Closed-form bounds for [16]annulene in the Hubbard model

The molecule is C₁₆H₁₆, with the SMILES C1=CC=CC=CC=CC=CC=CC=CC=C1. Its 16 carbons, numbered in that order, have one π orbital each, and the 16 bonds are 1–2–…–16 and 1–16. The Hamiltonian is H = −t Σ hᵢⱼ + U Σ nᵢ↑nᵢ↓, where hᵢⱼ = Σσ (c†ᵢσ cⱼσ + h.c.) hops along a bond. Here t = 1 and U = 4, so energies are in units of t.

We bracket E₀, the lowest energy of this finite lattice model with 16 π electrons, from the bond graph and its spectrum. Working figures are rounded, while bounds come from interval arithmetic.

Bounds are rounded outwards (lower ones down, upper ones up), and working figures to the nearest. Gaps and percentages come from the printed bounds.

The graph is bipartite, with the eight atoms 1, 3, 5, 7, 9, 11, 13 and 15 on one sublattice and eight on the other, so by Lieb's theorem the ground state has spin 0. Its adjacency matrix A has two zero eigenvalues, and the others are ±x, where y = x² solves y⁷ − 16y⁶ + 104y⁵ − 352y⁴ + 660y³ − 672y² + 336y − 64 = 0. So x = 2, 1.8478 (twice), 1.4142 (twice) and 0.7654 (twice). Dropping the repulsion gives E₀ ≥ −2Σx ≥ −20.110.

Langer and Mattis's bound splits H − 16 by spin, into two copies of Tσ + Σsᵢ(nᵢσ − ½), where Tσ is one spin's hopping and sᵢ = 2nᵢ,−σ − 1 = ±1 is conserved. With s the diagonal matrix of those signs, each is at least −½tr√(A² + 1 − (As + sA)). Changing sign on one sublattice reverses only the last term, so by concavity it can be dropped:
E₀ ≥ 16 − tr√(A² + 1) ≈ 16 − 2(2.2361 + 2×2.1010 + 2×1.7320 + 2×1.2593) − 2×1 = −10.8414, and the certified bound is E₀ ≥ −10.842.

Counting closed walks avoids the eigenvalues. From tr A² = 32, Jensen's inequality gives E₀ ≥ 16 − 16√(2 + 1) ≥ −11.713. The graph has 16 bonds, 16 two-bond paths and 16 three-bond paths, so tr A⁴ = 2×16 + 4×16 = 96 and tr A⁶ = 2×16 + 12×16 + 6×16 = 320. The Gauss rule with these moments of y = x² has nodes at the roots of y² − 4y + 2, 0.586 and 3.414, with weights 8.000 and 8.000. It can only overestimate √(y + 1), whose fourth derivative is negative, so E₀ ≥ −10.883, which recovers 95% of the 0.871 that Jensen lost.

For upper bounds, let the two spins fill the negative levels of −A with opposite staggered potentials ±Δ. At Δ = 1.5, with ω = √(x² + Δ²), each eigenvalue ±x contributes −x²/ω to the hopping energy and Δ/ω to the total staggered moment.

x | eigenvalues | ω | x²/ω | Δ/ω
2.0000 | 2 | 2.5000 | 1.6000 | 0.6000
1.8478 | 4 | 2.3800 | 1.4346 | 0.6303
1.4142 | 4 | 2.0615 | 0.9701 | 0.7276
0.7654 | 4 | 1.6840 | 0.3479 | 0.8907
0.0000 | 2 | 1.5000 | 0.0000 | 1.0000

The hopping energy is −14.2104, and the moment per atom is m = 0.76215. Each atom's double occupancy is (1 − mᵢ²)/4, and uneven moments only lower the total, so this spin-density wave's repulsion is at most 16(1 − m²) ≈ 6.7060, and E₀ ≤ −7.504.

A product of singlets puts the two-electron ground state on 1–16, 2–3, 4–5, 6–7, 8–9, 10–11, 12–13 and 14–15 (2 − √8 = −0.8284 each). The other eight bonds average to zero, so E₀ ≤ −6.627.

With the spin-density wave, −10.842 ≤ E₀ ≤ −7.504, a gap of 44% of that state's binding energy from separate atoms. Redoing the closed-form constructions at other U gives:

U | E₀ ≥ | ≤ spin-density wave | ≤ product of singlets | gap to the best of these
0.5 | −18.447 | −18.146 | −14.124 | 1.7%
1 | −16.955 | −16.205 | −12.492 | 4.6%
2 | −14.437 | −12.496 | −9.888 | 16%
8 | −6.913 | −3.937 | −3.777 | 76%
16 | −3.830 | −1.992 | −1.969 | 92%